Two-mode Rabi model: seventh level of a sector

A doublet (σz = ±1, σ₊ = σ₋† = |↑⟩⟨↓|) couples to untruncated oscillators a and b. In units of a's quantum,
H = a†a + 1.25b†b + 0.1σz + 0.1(ab + a†b†)(σ₊ + σ₋).
Enclose the seventh-lowest eigenvalue E among the states that H connects to |0,0,↑⟩ (no quanta in a, none in b).

Bounds are rounded outwards (lower ones down, upper ones up). Gaps and percentage errors come from the printed numbers.

abσ₋ annihilates |0,0,↑⟩, and a†b†σ₋ and a†b†σ₊ alternately generate |0,0,↑⟩, |1,1,↓⟩, |2,2,↑⟩, |3,3,↓⟩, |4,4,↑⟩, …. In this chain d(n) = ⟨n|H|n⟩ and β(n) = ⟨n−1|H|n⟩², counting sites from 0.
|2j,2j,↑⟩: d(2j) = 2j + 1.25(2j) + 0.1 = 4.5j + 0.1, β(2j) = 0.01(2j)².
|2j+1,2j+1,↓⟩: d(2j+1) = (2j+1) + 1.25(2j+1) − 0.1 = 4.5j + 2.15, β(2j+1) = 0.01(2j+1)².
Thus d = 0.1, 2.15, 4.6, 6.65, 9.1, 11.15, 13.6, 15.65, … and β = 0, 0.01, 0.04, 0.09, 0.16, 0.25, 0.36, 0.49, ….

For any weight q > 0, a link can lower the energy by at most qψ(n)² + (β/q)ψ(n−1)², by a completed square. So H ≥ diag R, with R(n) = d(n) − q(n) − β(n+1)/q(n+1) and q(0) = 0. For the tail, q(2j) = 0.5(2j) and q(2j+1) = 0.25(2j+1) give
R(2j) = 4.5j + 0.1 − 0.5(2j) − 0.04(2j+1) = 3.42j + 0.06,
R(2j+1) = 4.5j + 2.15 − 0.25(2j+1) − 0.02(2j+2) = 3.96j + 1.86.
Beyond site 9, R(n) ≥ R(10) = 17.16 ≥ x = 13.51, so there the pivots of H − x, eliminated inwards by p(n) = d(n) − x − β(n+1)/p(n+1), are at least q(n). From q(10) = 5, rounding down:
p(9): 6.64 − 1/5 → 6.44
p(8): 4.59 − 0.81/6.44 → 4.464
p(7): 2.14 − 0.64/4.464 → 1.996
p(6): 0.09 − 0.49/1.996 → −0.156
p(5): −2.36 + 0.36/0.156 → −0.053
p(4): −4.41 + 0.25/0.053 → 0.306
p(3): −6.86 − 0.16/0.306 → −7.383
p(2): −8.91 + 0.09/7.383 → −8.898
p(1): −11.36 + 0.04/8.898 → −11.356
p(0): −13.41 + 0.01/11.356 → −13.41
With six negative pivots, Sylvester's law of inertia allows at most six levels below x, so E ≥ 13.51.

Cutting the chain after site 9 can only raise each level (Ritz). At x = 13.512, rounding up:
p(9): 6.638 → 6.638
p(8): 4.588 − 0.81/6.638 → 4.466
p(7): 2.138 − 0.64/4.466 → 1.995
p(6): 0.088 − 0.49/1.995 → −0.157
p(5): −2.362 + 0.36/0.157 → −0.069
p(4): −4.412 + 0.25/0.069 → −0.788
p(3): −6.862 + 0.16/0.788 → −6.658
p(2): −8.912 + 0.09/6.658 → −8.898
p(1): −11.362 + 0.04/8.898 → −11.357
p(0): −13.412 + 0.01/11.357 → −13.411
Seven are negative, so E < 13.512.

Likewise, with more digits and enough sites to converge, for levels 1 to 8:
level | uncoupled | lower | upper
1 | 0.1 | 0.0951 | 0.0952
2 | 2.15 | 2.1385 | 2.1386
3 | 4.6 | 4.5724 | 4.5725
4 | 6.65 | 6.6283 | 6.6284
5 | 9.1 | 9.0439 | 9.0440
6 | 11.15 | 11.1236 | 11.1237
7 | 13.6 | 13.5107 | 13.5108
8 | 15.65 | 15.6230 | 15.6231
Levels 1 and 2 stay at least 2.04 apart.

Levels 6 to 8 have the mean spacing D ≈ 2.25. Each row is a separate certificate, whose pivots keep more digits than the worked ones.
last site kept | lower (pivots) | upper (chain cut there) | gap/D | time
6 | 13.47 | 13.75 | 0.12 | 4 ms
7 | 13.509 | 13.525 | 0.0071 | 4 ms
8 | 13.5099 | 13.5112 | 5.8e-4 | 3 ms
9 | 13.510756 | 13.510770 | 6.2e-6 | 4 ms
10 | 13.51076199 | 13.51076235 | 1.6e-7 | 4 ms
11 | 13.5107622629 | 13.5107622649 | 8.9e-10 | 4 ms

The uncertified eigenvector's largest weights are 83.6% on |6,6,↑⟩, 10.3% on |7,7,↓⟩ and 5.7% on |5,5,↓⟩, with ⟨a†a⟩ ≈ 6.05, ⟨b†b⟩ ≈ 6.05 and ⟨σz⟩ ≈ 0.681. Second-order perturbation theory about site 6 gives 13.6 + 0.36/2.45 − 0.49/2.05 ≈ 13.5079, which is too low by 0.13% of D.